Error bounds on the electron repulsion of AsH₂

AsH₂ lies in the yz plane, with z pointing from As along the bisector of its two equal bonds. It has As–H = 1.54 Å and ∠HAsH = 91°. Ĥ is the Coulomb Hamiltonian of 7 electrons (28 more are frozen) in 6 orbitals: 8a₁² 4b₂² 9a₁² 4b₁¹ of Hartree–Fock (ROHF) in cc-pVDZ, and the 2 virtual combinations closest to the STO-3G space. Its rounded integrals define a finite-basis problem, not the continuum one. Energies are in mEh, with totals counted from E(ROHF) = −2235.306 Eh. The spin-averaged Fock levels are 8a₁ −793 (73% on As), 4b₂ −489 (57% on H), 9a₁ −405 (76% on As), 4b₁ −153 (100% on As), 5b₂ 318 (58% on As) and 10a₁ 410 (51% on As). Percentages are uncertified weights of orbitals on sets of like atoms and, below, of vectors in excitations i → a of the ROHF determinant (only the largest are listed).

ψ is the lowest of 49 ²B₁ states (in C₂v), and A is the electron repulsion, Σ1/r_ij over pairs of the 7 active electrons (in Eh). Operators are projected on these states. Atomic orbitals are the valence STO-3G functions, projected on the active orbitals and Löwdin-orthogonalized. Enclose ⟨A⟩ in ψ from the means E, a and standard deviations σ, Δ of Ĥ, A in trial states φ: Ritz vectors in the Hartree–Fock determinant's Krylov spaces. A sharp floor under the second level may be used. Bounds are rounded outwards. Widths are taken from the printed bounds; other table entries, intermediate steps and diagnostics use unrounded values.

As an exception, ratios quoted in the text come from the printed numbers. Bounds on sin θ and the margin after ± are rounded up, and the worst-case cos θ down.

On the ²B₁ states, verified factorizations give A₋ = 6.66 ≤ A ≤ A₊ = 8.23. The determinant's Δ² = 0.412² is 51% 8a₁ → 10a₁, 19% 4b₂ → 5b₂ and 7.5% 9a₁ → 10a₁, and its σ² = 197² is 23% 4b₂ 9a₁ → 5b₂ 10a₁, 17% 4b₂² → 5b₂² and 11% 8a₁ 4b₂ → 5b₂ 10a₁. The second ²B₁ level (70% 4b₂ → 5b₂), rounded down, is β = 370. A verified Cholesky factorization of Ĥ − β plus a rank-one term proves that only ψ lies below it (this step needs the whole matrix, and is not timed below).

Write ψ = φ cos θ + χ sin θ, with χ ⊥ φ. Any admixture of levels above β adds to the spread of φ's energy, so (Temple, Eckart) tan θ ≤ σ/(β − E), which for Krylov 2 is 59.61/(370 + 32.4): at worst, sin θ = 0.1466 and cos θ = 0.9891. If B ⪰ 0 has mean b in φ, Cauchy–Schwarz gives ⟨B⟩ ≥ ⟨ψ|B|φ⟩²/b ≥ (b cos θ − Δ sin θ)²/b for a positive bracket (Weinhold). Here a = 7.058 and Δ = 0.3606. For B = A − 6.66 the bracket is 0.398×0.9891 − 0.3606×0.1466 = 0.341, so ⟨A⟩ ≥ 6.66 + 0.341²/0.398 ≈ 6.95. For B = 8.23 − A the bracket is 1.172×0.9891 − 0.3606×0.1466 = 1.106, so ⟨A⟩ ≤ 8.23 − 1.106²/1.172 ≈ 7.19. Without Δ, the bound a ± (A₊ − A₋) sin θ = 7.058 ± 0.231 is 1.9 times as wide.

The same steps for each trial state, with the milliseconds taken to find it, give:
φ | dimension | ms | E | σ | a | Δ | sin θ ≤ | lower | upper
ROHF | 1 | <0.1 | 0.0 | 197 | 7.117 | 0.412 | 0.470 | 6.75 | 7.67
Krylov 2 | 2 | 0.3 | −32.4 | 59.6 | 7.058 | 0.361 | 0.147 | 6.95 | 7.19
Krylov 4 | 4 | 0.6 | −34.9 | 11.3 | 7.056 | 0.361 | 0.0280 | 7.035 | 7.077
Krylov 6 | 6 | 0.7 | −35.0 | 2.69 | 7.0565 | 0.361 | 0.00665 | 7.0517 | 7.0614
Krylov 8 | 8 | 0.9 | −35.1 | 0.385 | 7.0560 | 0.361 | 0.000951 | 7.0553 | 7.0568
Krylov 12 | 12 | 1 | −35.1 | 0.00922 | 7.056008 | 0.361 | 2.28×10⁻⁵ | 7.055991 | 7.056025

The ROHF value, 7.1165752, is first excluded by Krylov 4, and Krylov 12 proves that correlation in this space lowers ⟨A⟩ by 0.060550 to 0.060585 Eh. The width at Krylov 12 is 0.056% of 0.0606, the distance from ROHF's 7.1166 to the uncertified true 7.0560.

Diagonalization (uncertified) gives E₀ = −35.05 and ⟨A⟩ = 7.0560067, and locates the slack. For some of the trial states, the table compares the bound on sin θ that an exact E₀ would allow with the true value, and then shows what the error χ is made of and how much it changes ⟨A⟩:
φ | E − E₀ | Eckart's √((E − E₀)/(β − E₀)) | true sin θ | χ | unsigned cosine of χ and (A − a)φ | linear term, sin 2θ ⟨χ, Aφ⟩ | ⟨A⟩ − a
Krylov 2 | 2.6 | 0.081 | 0.054 | 47% singles | 0.066 | −0.0026 | −0.0024
Krylov 4 | 0.17 | 0.021 | 0.018 | 91% singles | 0.033 | 0.00043 | 0.00044
Krylov 6 | 0.0059 | 0.0039 | 0.0026 | 65% singles | 0.29 | −0.00054 | −0.00054
Krylov 8 | 0.00015 | 0.00061 | 0.00048 | 86% singles | 0.060 | −2.1×10⁻⁵ | −2.1×10⁻⁵

At Krylov 4, the bound on sin θ is 1.6 times the truth: it allows for an error only 405 above E₀, while the root-mean-square excitation is 623.

With Krylov 12's sin θ ≤ 2.28×10⁻⁵, other observables are bounded too:
observable | range | ROHF | a | Δ | lower | upper
double occupancy of H, n↑n↓ in its atomic 1s orbital, averaged over the 2 such atoms | [0, 1] | 0.2913 | 0.234928 | 0.297 | 0.234914 | 0.234942
valence population of H, the number of electrons in its atomic orbital, averaged over the 2 such atoms | [0, 2] | 1.0795 | 1.076826 | 0.433 | 1.076805 | 1.076846

Varying As–H, with new orbitals, Krylov 12 gives:
As–H | β − E | σ | sin θ ≤ | range | a | Δ | lower | upper
1.30 Å | 541 | 0.00586 | 1.09×10⁻⁵ | [7.15, 8.65] | 7.493287 | 0.305 | 7.493280 | 7.493294
1.54 Å | 405 | 0.00922 | 2.28×10⁻⁵ | [6.66, 8.23] | 7.056008 | 0.361 | 7.055991 | 7.056025
1.80 Å | 283 | 0.0301 | 0.000107 | [6.2, 8.12] | 6.64061 | 0.381 | 6.64052 | 6.64069
2.10 Å | 185 | 0.0812 | 0.000440 | [5.76, 7.99] | 6.23738 | 0.372 | 6.23705 | 6.23772
2.50 Å | 111 | 0.204 | 0.00185 | [5.29, 7.86] | 5.8197 | 0.339 | 5.8184 | 5.8211

So ⟨A⟩ falls at each step from 1.30 Å to 2.50 Å.